Random springs in a harmonic rock-salt lattice: the zero-point energy

Atoms of mass 1 (A) and 3 (B) on the infinite rock-salt lattice (simple cubic, with A and B sites alternating) have one displacement x each. An A site (1/2 of all) has 6 neighbours, and a B site has 6 neighbours. A bond costs ½K(x_i − x_j)², with K = 1, and each site has a tether ½x². Independently, with probability 2/3, each bond has its stiffness multiplied by 9.
Bound the quantum ground-state energy per atom, e, with ħ = 1.

Bounds and ranges, including those in percent, are rounded outwards (lower ends down, upper ends up). Gaps and other percentages come from the printed bounds.

Let ξ = 1 or 9 be the factor on a bond's stiffness, so that ξ_k = ⟨ξᵏ⟩ = 19/3, 163/3, 1459/3, 13123/3. With D the force-constant matrix in mass-weighted coordinates, e = ½ tr √D per atom. This is 1.0266 to 1.0267 if every ξ = 1, and 2.8593 to 2.8594 if every ξ = 9. It is jointly concave in the ξ's and, as a trace norm, jointly convex in their square roots. By Jensen's inequality, the uniform crystal with ξ = 19/3 gives e ≤ 2.409, and that with ξ = 49/9 = ⟨√ξ⟩² gives e ≥ 2.238. Raising one ξ lowers D^(−1/2), and with it the slope of e in any other, so e is also concave in the probability. Two pure domains thus give e ≥ 1/3 × 1.0266 + 2/3 × 2.8593 ≥ 2.248.

At most μ₀ = 1 mode per atom can have ω > 0. The moments μ_k = tr Dᵏ per atom are sums over closed walks on the springs. Staying on one has the weight K(1/m_i + 1/m_j), and stepping to another at the same atom ±K/m (a tether is a spring with one end fixed). Using one bond j times brings a factor ξ_j:
μ₁ = 2/3 + 4ξ₁ = 26
μ₂ = 5/9 + (20/3)ξ₁ + (16/3)ξ₂ + (50/3)ξ₁² = 27029/27
μ₃ = 14/27 + (28/3)ξ₁ + (40/3)ξ₂ + (140/3)ξ₁² + (64/9)ξ₃ + (200/3)ξ₁ξ₂ + (560/9)ξ₁³ = 10901414/243
μ₄ = 41/81 + (328/27)ξ₁ + 24ξ₂ + (820/9)ξ₁² + (640/27)ξ₃ + 240ξ₁ξ₂ + (6560/27)ξ₁³ + (256/27)ξ₄ + (3200/27)ξ₁ξ₃ + (670/9)ξ₂² + (1460/3)ξ₁²ξ₂ + (1664/9)ξ₁⁴ ≈ 2145261

Now 2e sums ω over the modes, and μ_k sums ω²ᵏ. By Hölder's inequality, e ≤ ½√(μ₀μ₁) ≤ 2.5496 and e ≥ ½√(μ₁³/μ₂) ≥ 2.0950. Polynomials that are nonnegative for ω ≥ 0 and have no odd power beyond ω, summed over the modes, do better:
(ω − 3)²(ω − 7)²(ω² + 20ω + 121) = ω⁶ − 137ω⁴ + 9223ω² − 42000ω + 53361 ≥ 0, so 84000e ≤ 53361μ₀ + 9223μ₁ − 137μ₂ + μ₃, or e ≤ 2.3914.
ω(ω − 4)²(ω − 7)²(149ω³ + 3278ω² + 25589ω + 74536) = 149ω⁸ − 20154ω⁶ + 987029ω⁴ − 25852400ω² + 58436224ω ≥ 0, so 116872448e ≥ 25852400μ₁ − 987029μ₂ + 20154μ₃ − 149μ₄, or e ≥ 2.2980.

Such polynomials with n double roots need the moments up to μ_2n, and the best roots are Gauss nodes. The moments are exact, from an expansion in the fluctuations of ξ with the listed number of terms.
n | μ_2n/μ_(2n−1) | terms | e ≥ | e ≤ | gap/upper bound | seconds from n − 1 to n
2 | 47.8 | 524 | 2.298 | 2.390 | 3.8% | 0.003
3 | 51.0 | 6580 | 2.3520 | 2.3773 | 1.1% | 0.01
4 | 53.2 | 79930 | 2.3629 | 2.3742 | 0.48% | 0.2
5 | 54.8 | 954486 | 2.3683 | 2.3731 | 0.20% | 3
In all, 2.3683 ≤ e ≤ 2.3731.

The random mixture lies 5.3% to 5.6% above two pure domains. At other probabilities, with n = 4:
probability | μ₁ | μ₂ | e ≥ | e ≤ | excess over domains
0.1 | 118/15 | 1031/9 | 1.2488 | 1.2735 | 3.2% to 5.3%
0.25 | 38/3 | 2543/9 | 1.5866 | 1.6100 | 6.8% to 8.5%
0.5 | 62/3 | 6023/9 | 2.0783 | 2.0944 | 6.9% to 7.8%
0.75 | 86/3 | 10703/9 | 2.4943 | 2.5039 | 3.8% to 4.3%
0.9 | 502/15 | 14087/9 | 2.7158 | 2.7229 | 1.4% to 1.8%